The hyperfine ground state of an organic radical with 19 nuclei

A spin 1/2, S₁, has H = Σ A S₁·I (model values, MHz) with 4 × ¹³C (I = 1/2, A = 40), 6 × ¹H (I = 1/2, A = 20), 2 × ¹⁹F (I = 1/2, A = 15), 6 × ²H (I = 1, A = 12) and 1 × ¹H (I = 1/2, A = −5). Bound the lowest energy E₀.

Bounds are rounded outwards (lower ones down, upper ones up), term by term in the sums for δ and for the coupled state. Errors come from the printed bounds.

E₀ is at least the sum of the minima of H's parts, and for spins a ≤ b a dot product lies between −a(b+1) and ab. Nucleus by nucleus, E₀ ≥ −4×40×(1/2)×(1/2 + 1) − 6×20×(1/2)×(1/2 + 1) − 2×15×(1/2)×(1/2 + 1) − 6×12×(1/2)×(1 + 1) − 5×(1/2)×(1/2) = −305.75.

Call the groups' total spins S₂ to S₆. A star of bonds has no sign problem, so by Perron–Frobenius the ground state has each at its largest size, K = 4×1/2 = 2 for S₂, 6×1/2 = 3 for S₃, 2×1/2 = 1 for S₄, 6×1 = 6 for S₅ and 1/2 for S₆. Lieb–Mattis gives its total spin, S = |2 + 3 + 1 + 6 − 1/2 − 1/2| = 11. The collinear state gives E₀ ≤ −(1/2)×(40×2 + 20×3 + 15×1 + 12×6 + 5×1/2) = −114.75, and group by group E₀ ≥ −40×(1/2)×(2 + 1) − 20×(1/2)×(3 + 1) − 15×(1/2)×(1 + 1) − 12×(1/2)×(6 + 1) − 5×(1/2)×(1/2) = −158.25.

Slice the couplings into nested layers, each with one coupling to a sum of spins S(…):
  20 S₁·S₂ ≥ −20×(1/2)×(2 + 1) = −30
  5 S₁·S(2,3) ≥ −5×(1/2)×(5 + 1) = −15
  3 S₁·S(2,3,4) ≥ −3×(1/2)×(6 + 1) = −10.5
  12 S₁·S(2,3,4,5) ≥ −12×(1/2)×(12 + 1) = −78
  −5 S₁·S₆ ≥ −5×(1/2)×(1/2) = −1.25
So E₀ ≥ −134.75.

The negative couplings give at least −1.25, and the positive ones can be treated better. For spin 1/2 and A > 0 the ground state has every group up and the central spin down, mixed with single flip-flops. Its energy is −ΣAK/2 − δ, where the secular equation reads δ = Σ A²K/(2ΣAK + 2δ − A). Here 2ΣAK = 454 and A²K = 40²×2 = 3200, 20²×3 = 1200, 15²×1 = 225, 12²×6 = 864. The right side falls with δ, so upper and lower bounds alternate, starting from half the largest A:
  δ ≤ 20 gives δ ≥ 3200/454 + 1200/474 + 225/479 + 864/482 ≥ 7.04 + 2.53 + 0.46 + 1.79 = 11.82
  δ ≥ 11.82 gives δ ≤ 3200/437.64 + 1200/457.64 + 225/462.64 + 864/465.64 ≤ 7.32 + 2.63 + 0.49 + 1.86 = 12.3
  δ ≤ 12.3 gives δ ≥ 3200/438.6 + 1200/458.6 + 225/463.6 + 864/466.6 ≥ 7.295 + 2.616 + 0.485 + 1.851 = 12.247
  δ ≥ 12.247 gives δ ≤ 3200/438.494 + 1200/458.494 + 225/463.494 + 864/466.494 ≤ 7.298 + 2.618 + 0.486 + 1.853 = 12.255
So E₀ ≥ −1.25 − (454/4 + 12.255) = −127.005.

From above, couple spins of sizes a and b to c (a ⊗ b → c), step by step. In a coupled state Sᵢ acts as gᵢS(X) (projection theorem), with g = 1 at first. Joining X to Y adds the energy G times the product S(X)·S(Y), where G = Σ A gᵢgⱼ over the bonds between them:
  Align S(3,4,5) to 10: g = 1/10 for spin 1, 3/10 for spin 3 and 3/5 for spin 6.
  S(3,4,5) with S₆, 10 ⊗ 1/2 → 19/2: product (99.75 − 110 − 0.75)/2 = −5.5, G = 0, energy 0; g scales by (110 − 5.5)/99.75 = 22/21 and −1/21.
  S₂ with S(3,4,5,6), 2 ⊗ 19/2 → 23/2: product (143.75 − 6 − 99.75)/2 = 19, G = 0, energy 0; g scales by (6 + 19)/143.75 = 4/23 and 19/23.
  S₁ with S(2…6), 1/2 ⊗ 23/2 → 11: product (132 − 0.75 − 143.75)/2 = −6.25, G = 40×(4/23) + 20×(209/805) + 15×(209/2415) + 12×(418/805) − 5×(−19/483) > 19.874, energy < −124.21.
So E₀ ≤ −124.21, with S = 11.

Diagonalizing 19 states certifies −126.976 ≤ E₀ ≤ −126.975 MHz. Measured from the upper end, and relative to the 12.225 that it gains below the collinear state, the errors are 1462% for nuclei, 256% for groups, 64% for layers, 0.25% for δ and 23% for the coupled state. At total Sᶻ = 11, ⟨Sᶻ⟩ ≈ −0.447 for S₁, 1.959 for S₂, 2.977 for S₃, 0.994 for S₄, 5.974 for S₅ and −0.458 for S₆, which add up to it apart from rounding.